Ground-state positivity for the Ising model in a tilted field on an open chain of three sites

Each site has a spin ½ with Pauli matrices X, Y, Z, and a string is a product of these. Without a trial state, bound ⟨O⟩ from below in every ground state, for
  (a) H = −3Z₁Z₂ − 3Z₂Z₃ − 5X₁ − 5X₂ − 5X₃ − Z₁ − Z₂ − Z₃
    O = X₃
  (b) H = −Z₁Z₂ − Z₂Z₃ − 3X₁ − 2X₂ − 3X₃ − 2Z₁ − Z₂ − 2Z₃
    O = X₁
  (c) H = −Z₁Z₂ − Z₂Z₃ − X₁ − X₂ − X₃ − Z₁ − Z₂ − Z₃
    O = X₂
  (d) H = 2Z₁Z₂ + 2Z₂Z₃ − X₁ − X₂ − X₃ − Z₁ − Z₂ − Z₃
    O = −Z₁Z₂

Lower bounds are rounded down. Percentages come from the rounded numbers as printed.

(a) No operator A can lower a ground state's energy E₀, so ⟨A†[H, A]⟩ = ⟨A†(H − E₀)A⟩ ≥ 0. Write Re for the Hermitian part. Squares have nonnegative means in any state. Take
  A₁ = 4Z₃ − 3iY₃
    [H, A₁] = 18Z₂X₃ + 40iY₃ − 30Z₃ + 6X₃
    Re(A₁†[H, A₁]) = −240 + 54Z₂Z₃ + 250X₃ + 18Z₃
  A₂ = 6Y₃ + 5iZ₃ − 3iZ₂X₃ − iX₃
    A₂†A₂ = 71 − 60X₃ − 36Z₂Z₃ − 12Z₃ + 6Z₂
Let W = 2Re(A₁†[H, A₁]) + 3A₂†A₂, and compare it with O term by term:
operator | coefficient in W | in 320·O
X₃ | 2·250 + 3·(−60) = 320 | 320
Z₂Z₃ | 2·54 + 3·(−36) = 0 | 0
Z₃ | 2·18 + 3·(−12) = 0 | 0
Z₂ | 3·6 = 18 | 0
1 | 2·(−240) + 3·71 = −267 | 0
So 320·O = W + 267 − 18Z₂. As ⟨W⟩ ≥ 0 and no string's mean exceeds 1 in size, ⟨O⟩ ≥ (267 − 18)/320 = 249/320 ≥ 0.7781.

Numerically (uncertified) the mean is 0.890, of which the bound proves 87%.

(b) Take
  A₁ = 4Z₁ − 3iY₁
    [H, A₁] = 6X₁Z₂ + 24iY₁ − 18Z₁ + 12X₁
    Re(A₁†[H, A₁]) = −144 + 18Z₁Z₂ + 150X₁ + 36Z₁
  A₂ = 9Y₁ + 6iZ₁ − 2iX₁Z₂ − 4iX₁
    A₂†A₂ = 137 − 108X₁ − 36Z₁Z₂ − 72Z₁ + 16Z₂
Let W = 2Re(A₁†[H, A₁]) + A₂†A₂:
operator | in W | in 192·O
X₁ | 2·150 − 108 = 192 | 192
Z₁Z₂ | 2·18 − 36 = 0 | 0
Z₁ | 2·36 − 72 = 0 | 0
Z₂ | 16 | 0
1 | 2·(−144) + 137 = −151 | 0
So 192·O = W + 151 − 16Z₂. Thus ⟨O⟩ ≥ (151 − 16)/192 = 45/64 ≥ 0.7031.

Numerically the mean is 0.742, of which the bound proves 95%.

(c) Take
  A₁ = Y₂ + 3iZ₂
    [H, A₁] = 2iZ₁X₂ + 2iX₂Z₃ − 2iZ₂ − 6Y₂ + 2iX₂
    Re(A₁†[H, A₁]) = −12 + 2Z₁Z₂ + 2Z₂Z₃ + 20X₂ + 2Z₂
Let W = Re(A₁†[H, A₁]):
operator | in W | in 20·O
X₂ | 20 | 20
Z₁Z₂ | 2 | 0
Z₂Z₃ | 2 | 0
Z₂ | 2 | 0
1 | −12 | 0
So 20·O = W + 12 − 2Z₁Z₂ − 2Z₂Z₃ − 2Z₂. Thus ⟨O⟩ ≥ (12 − 2 − 2 − 2)/20 = 3/10 = 0.3.

Numerically the mean is 0.352, of which the bound proves 85%.

(d) A commutator with H has mean 0 in any eigenstate. Take
  A₁ = 8Y₁ + 5iX₁Z₂ + 6iZ₁ − Y₁X₂ + 2iX₁
    [H, A₁] = −32iX₁Z₂ − 28Y₁ − 10X₁Y₂ + 2Y₁Z₂ − 4iY₁Y₂Z₃ − 16iZ₁ + 2iZ₁X₂ − 2iX₁X₂ + 16iX₁ + 2iY₁Y₂
    Re(A₁†[H, A₁]) = −448 − 382Z₁Z₂ + 34Z₂ − 4Z₂Z₃ + 298X₁ − 32X₁X₂ + 86X₂ − 22Z₁X₂ + 84Z₁ − 12X₁Z₂ − 20Z₁X₂Z₃ − 50Y₁Y₂
  A₂ = 8 + 3Z₁Z₂ − 7X₁ − 3X₂ − 3Z₁ + 6iY₁Z₂ − 2iZ₁Y₂
    A₂†A₂ = 180 + 120Z₁Z₂ − 76X₁ − 60X₂ − 48Z₁ − 18Z₂ + 18X₁X₂ − 8Y₁Y₂ + 18Z₁X₂ − 36X₁Z₂
  i[H, Y₁Z₂]/2 = 2X₁ + Z₁Z₂ − Y₁Y₂ − X₁Z₂, whose mean is 0
  i[H, Z₁Y₂]/2 = 2X₂ + 2Z₁X₂Z₃ − Y₁Y₂ + Z₁Z₂ − Z₁X₂, whose mean is 0
Let W = 4Re(A₁†[H, A₁]) + 7A₂†A₂ − 310(i[H, Y₁Z₂]/2) + 38(i[H, Z₁Y₂]/2):
operator | in W | in 960·O
Z₁Z₂ | 4·(−382) + 7·120 − 310 + 38 = −960 | −960
Z₂ | 4·34 + 7·(−18) = 10 | 0
Z₂Z₃ | 4·(−4) = −16 | 0
X₁ | 4·298 + 7·(−76) − 310·2 = 40 | 0
X₁X₂ | 4·(−32) + 7·18 = −2 | 0
X₂ | 4·86 + 7·(−60) + 38·2 = 0 | 0
Z₁X₂ | 4·(−22) + 7·18 + 38·(−1) = 0 | 0
Z₁ | 4·84 + 7·(−48) = 0 | 0
X₁Z₂ | 4·(−12) + 7·(−36) − 310·(−1) = 10 | 0
Z₁X₂Z₃ | 4·(−20) + 38·2 = −4 | 0
Y₁Y₂ | 4·(−50) + 7·(−8) − 310·(−1) + 38·(−1) = 16 | 0
1 | 4·(−448) + 7·180 = −532 | 0
So 960·O = W + 532 − 10Z₂ + 16Z₂Z₃ − 40X₁ + 2X₁X₂ − 10X₁Z₂ + 4Z₁X₂Z₃ − 16Y₁Y₂. Thus ⟨O⟩ ≥ (532 − 10 − 16 − 40 − 2 − 10 − 4 − 16)/960 = 217/480 ≥ 0.4520.

Numerically the mean is 0.867, of which the bound proves 52%.